An electron in a fourfold-symmetric island with 13 facets

In nm, the crystal is cut out by z ≥ 0, x + y ≤ 3, 2x + z ≤ 4 and x + y + 3z ≤ 5, with their images under x → −x, y → −y and x ↔ y. Bound the lowest eigenvalue λ of the continuum −∇² with hard walls, and the confinement energy 38.1λ/m meV for an effective mass of m = 0.25 electron masses.

Bounds are rounded outwards (lower ones down, upper ones up). Gaps, percentages and energies in meV come from the printed bounds.

facet | copies | corners | area | distance from (0, 0, 1) | copies×area/distance
z = 0 | 1 | (−2, −1, 0), (−1, −2, 0), (1, −2, 0), (2, −1, 0), (2, 1, 0), (1, 2, 0), (−1, 2, 0), (−2, 1, 0) | 14 | 1 | 14
x + y = 3 | 4 | (2, 1, 0), (1, 2, 0), (4/3, 5/3, 2/3), (5/3, 4/3, 2/3) | 4√2/9 | 3√2/2 | 32/27
2x + z = 4 | 4 | (2, −1, 0), (2, 1, 0), (5/3, 4/3, 2/3), (7/5, 0, 6/5), (5/3, −4/3, 2/3) | 17√5/15 | 3√5/5 | 68/9
x + y + 3z = 5 | 4 | (0, 0, 5/3), (7/5, 0, 6/5), (5/3, 4/3, 2/3), (4/3, 5/3, 2/3), (0, 7/5, 6/5) | 71√11/90 | 2√11/11 | 781/45

The volume is 14/3 + 16/9 + 68/15 + 284/135 = 1766/135, and a ball of that volume has a lower level (Faber–Krahn), so λ ≥ 4.619. A trial state that is constant on scaled copies of the surface gives λ ≤ π²Σ(area/distance)/(3×volume) ≈ π²×40.096/(3×13.081), at most 10.09.

The section at height z has the area S = 14 − 4z − z² for 0 ≤ z ≤ 2/3, 14 − 7z² for 2/3 ≤ z ≤ 6/5 and 50 − 60z + 18z² for 6/5 ≤ z ≤ 5/3. By Faber–Krahn in the plane it costs at least V = (2.4048255…)²π/S, so the lowest level of −f″ + Vf is a lower bound. With each slab's least V, integrate −f″ + Vf = 6.03f downwards from f(5/3) = 0:

down to z | largest S | V ≥ | −f′/f
1.6 | 0.08000 | 227 | 19.6
1.5 | 0.5000 | 36.3 | 8.03
1.4 | 1.280 | 14.1 | 4.95
1.3 | 2.420 | 7.50 | 3.41
1.2 | 3.920 | 4.63 | 2.44
1.1 | 5.530 | 3.28 | 1.73
1 | 7.000 | 2.59 | 1.18
0.9 | 8.330 | 2.18 | 0.704
0.8 | 9.520 | 1.90 | 0.267
0.7 | 10.57 | 1.71 | −0.167
0.6 | 11.24 | 1.61 | −0.626
0.5 | 11.75 | 1.54 | −1.16
0.4 | 12.24 | 1.48 | −1.83
0.3 | 12.71 | 1.42 | −2.83
0.2 | 13.16 | 1.38 | −4.63
0.1 | 13.59 | 1.33 | −9.64
0 | 14.00 | 1.29 | −503

With no node, λ ≥ 6.03. Among states even under x → −x and y → −y, Liu's Crouzeix–Raviart bound (10439 faces) puts the first two levels above 6.76 and 12.5. Given the second, Lehmann–Goerisch turns each Ritz upper bound into a lower one, here with polynomials on 68 tetrahedra:

degree | functions | lower | upper | gap/upper | time
2 | 82 | 7.19 | 7.87 | 8.6% | 10 ms
3 | 284 | 7.562 | 7.598 | 0.47% | 30 ms
4 | 684 | 7.5807 | 7.5863 | 0.074% | 70 ms
6 | 2350 | 7.58392 | 7.58481 | 0.012% | 0.3 s

With 7.58392 ≤ λ ≤ 7.58481, the energy is 1155.78 to 1155.93 meV, of which Faber–Krahn proves 61% and the slices 80%. The lowest level that is odd under x → −x lies in [11.325, 11.340], by the same method, so it is 570.0 to 572.5 meV higher.